Ising network of six spins with a uniform cavity mode

With Pauli matrices X, Y, Z, and no cut-off on the quanta, whose energy is the unit,
H = h + a†a + gV(a + a†), g = 0.3,
h = 0.25(X₁ + X₂ + X₃ + X₄ + X₅ + X₆) + 0.25(Z₁Z₂ + Z₁Z₃ + Z₁Z₅ + Z₂Z₃ + Z₂Z₄ + Z₂Z₆ + Z₃Z₄ + Z₃Z₅ + Z₃Z₆ + Z₄Z₅ + Z₅Z₆),
V = Z₁ + Z₂ + Z₃ + Z₄ + Z₅ + Z₆.
Enclose the lowest energy E.

Bounds are rounded outwards (lower ones down, upper ones up). Gaps come from the printed numbers.

h has the lowest level −2.142. With |A|² = A†A, dropping |a + gV|² leaves h − 0.09V² ≥ −2.346, where
V² = 6 + 2(Z₁Z₂ + Z₁Z₃ + Z₁Z₄ + Z₁Z₅ + Z₁Z₆ + Z₂Z₃ + Z₂Z₄ + Z₂Z₅ + Z₂Z₆ + Z₃Z₄ + Z₃Z₅ + Z₃Z₆ + Z₄Z₅ + Z₄Z₆ + Z₅Z₆).
The bound ignores the commutators
C = [h, V] = −0.5i(Y₁ + Y₂ + Y₃ + Y₄ + Y₅ + Y₆),
D = [V, C] = −X₁ − X₂ − X₃ − X₄ − X₅ − X₆,
C†C = 1.5 + 0.5(Y₁Y₂ + Y₁Y₃ + Y₁Y₄ + Y₁Y₅ + Y₁Y₆ + Y₂Y₃ + Y₂Y₄ + Y₂Y₅ + Y₂Y₆ + Y₃Y₄ + Y₃Y₅ + Y₃Y₆ + Y₄Y₅ + Y₄Y₆ + Y₅Y₆).

Eigenstates have ⟨[H, Va]⟩ = ⟨(C − V)a − gV²⟩ = 0. Adding cg times this and its adjoint turns the square into |a + g(1 − c)V − gcC|², and leaves h − g²[(1 + c²)V² − c(1 − c)D + c²C†C]. Its lowest level, a lower bound on E for any c, is at least −2.315 at c = 0.1, −2.307 at 0.15, −2.303 at 0.2, −2.303 at 0.25 and −2.307 at 0.3 (near the best of eleven values tried, 30 ms in all). For c = 0.2 the operator is
h − 0.0936V² + 0.0144D − 0.0036C†C = −0.567 + 0.2356(X₁ + X₂ + X₃ + X₄ + X₅ + X₆) − 0.0018(Y₁Y₂ + Y₁Y₃ + Y₁Y₄ + Y₁Y₅ + Y₁Y₆ + Y₂Y₃ + Y₂Y₄ + Y₂Y₅ + Y₂Y₆ + Y₃Y₄ + Y₃Y₅ + Y₃Y₆ + Y₄Y₅ + Y₄Y₆ + Y₅Y₆) + 0.0628(Z₁Z₂ + Z₁Z₃ + Z₁Z₅ + Z₂Z₃ + Z₂Z₄ + Z₂Z₆ + Z₃Z₄ + Z₃Z₅ + Z₃Z₆ + Z₄Z₅ + Z₅Z₆) − 0.1872(Z₁Z₄ + Z₁Z₆ + Z₂Z₅ + Z₄Z₆).

The adiabatic bound works with the coordinate q = (a + a†)/2 instead. The zero-point energy of an oscillator of frequency κ gives a†a ≥ (1 − κ²)q² − (1 − κ)/2, and what is left can be minimized at each q. The lowest level of h + 0.6qV is concave in q, so it lies above its chords, and its slope is at most 3.6 in size. At q = 0, ±0.4, …, ±2.4 it is at least −2.143, −2.282, −2.628, −3.183, −4.011, −5.036, −6.249. With κ = 0.5 the worst piece is −1.936 − 0.865q + 0.75q² − 0.25, at q ≈ 0.577, so E ≥ −2.436. A finer and wider grid gives −2.413 at κ = 0.5, and a coherent state at q = 0.1 gives E ≤ −2.144.

Ritz gives −2.217 with 1 quantum, −2.2371 with 2, −2.24428 with 4 and −2.2449066 with 8. From below, E ≥ x if every 64×64 pivot Fₙ = h + n − x − (n + 1)g²VFₙ₊₁⁻¹V is positive, where a completed square shows Fₙ ≥ n/2 for large n. With that and Ritz at 23 quanta, E is in [−2.2449095, −2.2449094] (0.1 s). Relative to the shift from h's level (≈ 0.103) the gaps are 98% (square), 56% (commutator) and 163% (adiabatic).

uncertified means | h | V² | D | C†C
lowest level at c = 0 | −2.01 | 3.71 | 4.39 | 1.59
at c = 0.2 | −2.01 | 3.67 | 4.26 | 1.56
Ritz state, with ⟨a†a⟩ ≈ 0.12 | −2.02 | 2.89 | 3.74 | 2.08

As g varies, with the lower bounds on the left:
g | square | commutator (c) | adiabatic (κ) | E | coherent state
0.075 | −2.151 | −2.149 (0.25) | −2.162 (0.97) | [−2.147, −2.146] | −2.142
0.15 | −2.179 | −2.169 (0.25) | −2.209 (0.88) | [−2.161, −2.160] | −2.142
0.225 | −2.234 | −2.211 (0.25) | −2.283 (0.75) | [−2.188, −2.187] | −2.142
0.3 | −2.346 | −2.303 (0.2) | −2.413 (0.5) | [−2.245, −2.244] | −2.144
0.45 | −4.716 | −4.714 (0.02) | −5.159 (0.05) | [−4.677, −4.676] | −4.664
0.6 | −10.281 | −10.280 (0.01) | −10.766 (0) | [−10.267, −10.266] | −10.257